Charge transfer with three strictly correlated electrons on 8 sites of a square lattice

A finite lattice model has three electrons, at most one per site. The sites are A (0,0), B (1,0), C (0,1), D (1,1), E (2,1), F (0,2), G (1,2), H (0,3):

  A B
  C D E
  F G
  H

The Coulomb pair energy 36/r is rounded to w = 36, 25, 18, 16, 13, 12, 11 at squared distances r² = 1, 2, 4, 5, 8, 9, 10. For 0 ≤ x ≤ 0.6 the mean occupations are ρ = A 0.35, B x, C 0.8 − x, D 0.6 − x, E 0.4, F 0.25, G 0.1 + x, H 0.5. A plan is a mixture of configurations (lists of occupied sites) with these means, and V(x) is the least mean repulsion of any plan.

The pair energies are
   B  C  D  E  F  G  H
A 36 36 25 16 18 16 12
B    25 36 25 16 18 11
C       36 18 36 25 18
D          36 25 36 16
E             16 25 13
F                36 36
G                   25

Lower bounds. For a potential u on the sites, let c be the least of repulsion minus summed u over the 56 configurations. Averaging over a plan gives V(x) ≥ c + Σ u_i ρ_i(x), a line of slope u_B + u_G − u_C − u_D. Each u below is optimal at the stated x, and a configuration that attains c is in brackets.
1. At x = 0, u = (21, 12, 44, 33, 12, 21, 19, 0) has c = 70 − 77 = −7 (ACE) and Σuρ = 74.3 − 46x, so V ≥ 67.3 − 46x.
2. At x = 0.6, u = (3, 4, 14, 19, 4, 12, 19, 0) has c = 53 − 22 = 31 (ADH) and Σuρ = 30.15 − 10x, so V ≥ 61.15 − 10x.
3. Lines 1 and 2 cross at x ≈ 0.17, where u = (0, 3, 17, 24, 3, 18, 22, 3) has c = 68 − 42 = 26 (ADF) and Σuρ = 37.4 − 16x, so V ≥ 63.4 − 16x.
4. Lines 1 and 3 cross at x = 0.13, where u = (21, 12, 38, 33, 12, 15, 19, 0) has c = 70 − 71 = −1 (ACE) and Σuρ = 68 − 40x, so V ≥ 67 − 40x.
5. Lines 2 and 3 cross at x ≈ 0.38, where u = (0, 1, 14, 19, 1, 15, 19, 0) has c = 68 − 34 = 34 (ADF) and Σuρ = 28.65 − 13x, so V ≥ 62.65 − 13x.

Upper bounds. At both ends, and wherever the highest line changes, a plan attains it:
x = 0: 0.4 CDH + 0.2 ADF + 0.15 ACE + 0.1 CEG + 0.1 CEH + 0.05 CEF costs 0.4·70 + 0.2·68 + 0.15·70 + 0.1·68 + 0.1·49 + 0.05·70 = 67.3.
Lines 1 and 4, x = 0.3/6 = 0.05: 0.3 CDH + 0.25 ADF + 0.2 CEH + 0.1 ACE + 0.1 CEG + 0.05 BCG costs 0.3·70 + 0.25·68 + 0.2·49 + 0.1·70 + 0.1·68 + 0.05·68 = 65.
Lines 4 and 3, x = 3.6/24 = 0.15: 0.3 CEH + 0.25 ADF + 0.15 BCG + 0.1 ADH + 0.1 CDH + 0.1 CEG costs 0.3·49 + 0.25·68 + 0.15·68 + 0.1·53 + 0.1·70 + 0.1·68 = 61.
Lines 3 and 5, x = 0.75/3 = 0.25: 0.3 CEH + 0.25 ADF + 0.15 BCG + 0.1 ADH + 0.1 BGH + 0.1 CEG costs 0.3·49 + 0.25·68 + 0.15·68 + 0.1·53 + 0.1·54 + 0.1·68 = 59.4.
Lines 5 and 2, x = 1.5/3 = 0.5: 0.35 BGH + 0.25 AEF + 0.15 BCG + 0.1 ADH + 0.1 CEG + 0.05 CEH costs 0.35·54 + 0.25·50 + 0.15·68 + 0.1·53 + 0.1·68 + 0.05·49 = 56.15.
x = 0.6: 0.45 BGH + 0.25 AEF + 0.15 BCG + 0.1 AEG + 0.05 CEH costs 0.45·54 + 0.25·50 + 0.15·68 + 0.1·57 + 0.05·49 = 55.15.
Mixing neighbouring plans attains it in between, so V is exact throughout. Its greatest sag below its end-to-end chord is 3.26, and relative to that the largest gap was 38% with 2 lines, 15% with 3 and 12% with 4.

At a kink two potentials are optimal, so their difference stops a combination of counts n from fluctuating:
x | slope | in every optimal plan
0.05 | −46 → −40 | n(CF) = 1
0.15 | −40 → −16 | n(FGH) − n(AC) = 0
0.25 | −16 → −13 | 3n(A) + n(BE) − 2n(D) = 1, and also n(ABE) = 1
0.5 | −13 → −10 | n(ABE) − n(F) = 1
For any bias b between −40 and −16, V(x) − bx is least at x = 0.15.